From density inequalities to an energy bound: Md⁸²⁺

Md⁸²⁺ (potassium-like mendelevium) has 19 electrons and a fixed nucleus, with H = Σᵢ(−½∇ᵢ² − 101/rᵢ) + W (continuum, nonrelativistic, atomic units), where W sums 1/rᵢⱼ over 171 pairs. A state with density ρ has kinetic energy T ≥ K∫ρ^(5/3) with K = 2.235 (Lieb–Thirring, with Frank, Hundertmark, Jex and Nam's constant), and ⟨W⟩ ≥ D(ρ) − C∫ρ^(4/3) with C = 1.68 (Lieb–Oxford), where D is the Hartree energy. Use them to bound Md⁸²⁺'s lowest energy E.

Bounds are rounded outwards (lower ones down, upper ones up). Gaps and percentages come from the printed numbers.

The Hartree–Fock determinant [Ar] 3d ²D gives E ≤ −23588. It has T = 23588 against K∫ρ^(5/3) = 17109, and a repulsion 233 below its Hartree energy against the allowance C∫ρ^(4/3) = 496 (ρ spherically averaged). So Lieb–Thirring gives away 6479, or 27% of T, and Lieb–Oxford 263.

Without W, Lieb–Thirring gives E ≥ −1.471 × 101² × 19^(1/3) ≥ −40042, where the exact shells give −101²(2/2 + 8/8 + 9/18) ≥ −25503. To keep W, use D(ρ) ≥ ∫Vρ − D(σ), which drops D(ρ − σ) ≥ 0. Here σ is a sum of Gaussians of charges q and radii a, with the potential V = Σq erf(r/a)/r. Then E ≥ 19μ − D(σ) + ∫min[Kρ^(5/3) − Cρ^(4/3) − (101/r − V + μ)ρ], minimized over ρ at each point. With (q, a) = (0.18, 0.0017), (1.1, 0.008), (4.3, 0.025), (13.3, 0.065) and μ = −520, E ≥ −37670. That is still 12167 below the bare shells.

Instead, apply Lieb–Thirring only to a share ε of T, just to tame the concave term, and keep the rest exact. As f(ρ) = εKρ^(5/3) − Cρ^(4/3) ≥ −C²ρ/(4εK), that costs about εT + 19C²/(4εK) = 23588ε + 6.00/ε, which suggests ε ≈ 0.016. The full bound is best at ε = 0.016, which leaves 19 electrons in h = −0.492∇² − 101/r + V − C²/(0.064K), a shift of about 19.7. Then (q, a) = (1.3, 0.0086), (6.5, 0.036), (11.2, 0.11) gives D(σ) ≤ 2117.8 (the unrounded sum of self-energies near 78.4, 468, 455 and cross terms near 258, 149, 710) and, per electron, the lower bounds 1s² −4800.3, 2s² −1070.0, 2p⁶ −1047.7, 3s² −449.3, 3p⁶ −440.5, 3d −426.4, so E ≥ −21994.8 − 2117.8 ≥ −24113.

A better line under f is a tangent to its convex envelope g, taken at the local value of σ: f(ρ) ≥ g(σ) + g′(σ)(ρ − σ). For ε = 0.021, g = f above ρ = (C/(2εK))³ = 5733, where the determinant has about 6.1 electrons. Now h = −0.4895∇² − 101/r + V + g′(σ), with (q, a) = (0.15, 0.0044), (1.2, 0.01), (6.3, 0.036), (11.3, 0.11). The tables give its terms at a few radii (adding V's parts as rounded), and then its filled levels beside the unscreened ones.

r | σ | V | g′(σ)
0.01 | 105000 | 15 + 101 + 193 + 116 = 425 | 68.4
0.02 | 23200 | 7 + 60 + 179 + 115 = 361 | −0.255
0.05 | 4760 | 3 + 24 + 120 + 108 = 255 | −15.0
0.1 | 678 | 1 + 12 + 63 + 91 = 167 | −15.0
0.2 | 55.9 | 0.7 + 6.0 + 31.5 + 55.9 = 94.1 | −15.0

subshell | electrons | −101²/(1.958n²) | determinant's orbital energy | level ≥
1s | 2 | −5210 | −4776 | −4751.2
2s | 2 | −1302 | −1061 | −1065.9
2p | 6 | −1302 | −1039 | −1047.1
3s | 2 | −579 | −435 | −445.8
3p | 6 | −579 | −425 | −437.8
3d | 1 | −579 | −413 | −424.7

With D(σ) ≤ 2088.7 (the unrounded sum of self-energies near 2.04, 57.4, 440, 463 and cross terms near 18.6, 29.4, 17.4, 228, 139, 694) and ∫[σg′(σ) − g(σ)] ≤ 102.6, E ≥ −21859.9 − 2088.7 − 102.6 ≥ −24052. Other shares, with σ refitted, give:

ε | constant shift: E ≥ | tangent: E ≥ | gain
0.005 | −24674 | −24674 | none
0.01 | −24193 | −24183 | 10
0.04 | −24480 | −24130 | 350
0.08 | −25463 | −24397 | 1066

Evaluating each step in the determinant splits the gap (uncertified):

step | constant, ε = 0.016 | tangent, ε = 0.021
Lieb–Oxford | 263.0 | 263.0
Lieb–Thirring on εT | 103.7 | 136.1
replacing f by a line | 152.2 | 59.4
D(ρ − σ) | 0.6 | 0.1
the rest (orbital relaxation, mesh and rounding) | 5.5 | 5.4

The pointwise, constant and tangent bounds miss the determinant by 60%, 2.2% and 2.0% of its energy. In the last, Lieb–Oxford causes 57% of the gap. The bound −24052 closes 76% of the bare shells' gap. Onsager's smearing, which needs no share of T, gives the best bound, E ≥ −23798. The pointwise, constant and tangent bounds took 0.4, 0.6 and 3 seconds, but the constant one started from the σ of Onsager's bound, which took 2.